Enclosing the natural occupation numbers of the cyano radical

The cyano radical, CN, has a bond of 1.16 Å, with z pointing from C to N. Ĥ is the Coulomb Hamiltonian of 9 electrons (4 more are frozen) in 8 orbitals: 3σ² 4σ² 1π⁴ 5σ¹ of Hartree–Fock (ROHF) in cc-pVTZ, and the 3 virtual combinations closest to the STO-3G space. Its rounded integrals define a finite-basis problem, not the continuum one. Energies are in mEh, with totals counted from E(ROHF) = −92.219 Eh. The spin-averaged Fock levels are 3σ −1252 (58% on N), 4σ −625 (89% on N), 1π −515 (54% on N), 5σ −340 (93% on C), 2π 275 (54% on C) and 6σ 1069 (54% on C). Percentages are uncertified weights of orbitals on atoms and, below, of vectors in excitations i → a of the ROHF determinant (only the largest are listed).

ψ is the lowest of 616 ²A₁ states (in C₂v), and n₁ ≥ … ≥ n₈ are the eigenvalues of its spin-summed one-electron density matrix. Given sharp floors L under its energy and β under the next level, bound them from the energies E and occupations of trial states φ: configuration interaction truncated by excitation rank. Bounds are rounded outwards. Widths are taken from the printed bounds; other table entries, intermediate steps and diagnostics use unrounded values.

As an exception, sums of occupations come from their rounded bounds. The margin (±) from Weyl's inequality is rounded up.

The second ²A₁ level (77% 4σ → 5σ), rounded down, is β = −1. A verified Cholesky factorization of Ĥ − β plus a rank-one term proves that only ψ lies below it (this step needs the whole matrix, and is not timed below). A converged Temple bound gives L ≈ −141.787. By Eckart, the angle between φ and ψ has sin²θ ≤ (E − L)/(β − L). Half of any orbital's occupation is a probability, sin²α, and no measurement separates two states by more than their angle, so α moves by at most θ. By min–max this holds for each n_k.

CISDTQ lies 0.41331 above L, so θ ≤ arcsin √(0.41331/140.787) ≈ 0.05421. Its n₆ = 0.0789 has α = 0.1999, so ψ's lies between 2 sin²(0.1999 − θ) and 2 sin²(0.1999 + θ), in [0.042, 0.127]. Its n₄ = 1.9267 has α = 1.3782, so ψ's lies between 2 sin²(1.3782 − θ) and 2 sin²(1.3782 + θ), in [1.880, 1.962]. Weyl's inequality with the trace distance gives only n₆ = 0.0789 ± 0.109, which does not even prove it positive. The last column divides by the uncertified true n₆ = 0.0799.
φ | dimension | ms to find φ | E − L | θ ≤ | true θ (uncertified) | n₄ of φ | of ψ | n₆ of φ | of ψ | width/n₆
ROHF | 1 | <0.1 | 142 | no bound | – | – | – | – | – | –
CIS | 12 | 0.4 | 133 | 1.34 | 0.33 | 1.9901 | [0.051, 2] | 0.0099 | [0, 1.949] | 24
CISD | 79 | 0.9 | 12.1 | 0.298 | 0.083 | 1.9429 | [1.594, 2] | 0.0615 | [0, 0.417] | 5.2
CISDT | 258 | 5 | 9.20 | 0.259 | 0.068 | 1.9388 | [1.645, 2] | 0.0664 | [0, 0.366] | 4.6
CISDTQ | 478 | 23 | 0.413 | 0.0543 | 0.012 | 1.9267 | [1.880, 1.962] | 0.0789 | [0.042, 0.127] | 1.1
CISDTQ5 | 588 | 36 | 0.122 | 0.0295 | 0.0054 | 1.9261 | [1.902, 1.947] | 0.0796 | [0.058, 0.105] | 0.59
CISDTQ56 | 614 | 41 | 0.00239 | 0.00413 | 0.00066 | 1.9258 | [1.9226, 1.9289] | 0.0799 | [0.0766, 0.0832] | 0.083

With CISDTQ56's θ ≤ 0.00413:
occupation | φ's natural orbital | in φ | α | in ψ
n₁ | 93% 3σ | 1.9912 | 1.5043 | [1.9900, 1.9923]
n₂ | 92% 4σ | 1.9604 | 1.4296 | [1.9580, 1.9627]
n₃, n₄ | 100% 1π | 1.9258 | 1.3770 | [1.9226, 1.9289]
n₅ | 98% 5σ | 1.0199 | 0.7954 | [1.011, 1.029]
n₆, n₇ | 100% 2π | 0.0799 | 0.2012 | [0.0766, 0.0832]
n₈ | 100% 6σ | 0.0172 | 0.0929 | [0.0157, 0.0188]

The weak occupations, from n₆ on, add up to [0.168, 0.186], while 9 less the others gives [0.158, 0.196]. Between 0.02 and 1.98, a common rule for choosing active orbitals, lie n₂ to n₇, and provably no others. Lowering L by 0.1 would widen n₆ to [0.060, 0.103], by 1 to [0.027, 0.159] and by 10 to [0, 0.397].

Varying C–N, with new orbitals, CISDTQ56 gives:
C–N | E − L | β − L | θ ≤ | n₄ of φ | of ψ | n₆ of φ | of ψ
1.00 Å | 0.000324 | 132 | 0.00157 | 1.9506 (1π) | [1.9496, 1.9516] | 0.0537 (2π) | [0.0526, 0.0547]
1.16 Å | 0.00239 | 141 | 0.00413 | 1.9258 (1π) | [1.9226, 1.9289] | 0.0799 (2π) | [0.0766, 0.0832]
1.40 Å | 0.0115 | 137 | 0.00915 | 1.8799 (1π) | [1.871, 1.889] | 0.1277 (2π) | [0.118, 0.137]
1.60 Å | 0.0161 | 113 | 0.0120 | 1.8344 (1π) | [1.821, 1.848] | 0.1747 (2π) | [0.161, 0.189]
1.90 Å | 0.00404 | 74 | 0.00742 | 1.7399 (1π) | [1.729, 1.750] | 0.2693 (2π) | [0.259, 0.280]

So n₆ rises at each step from 1.00 Å to 1.90 Å.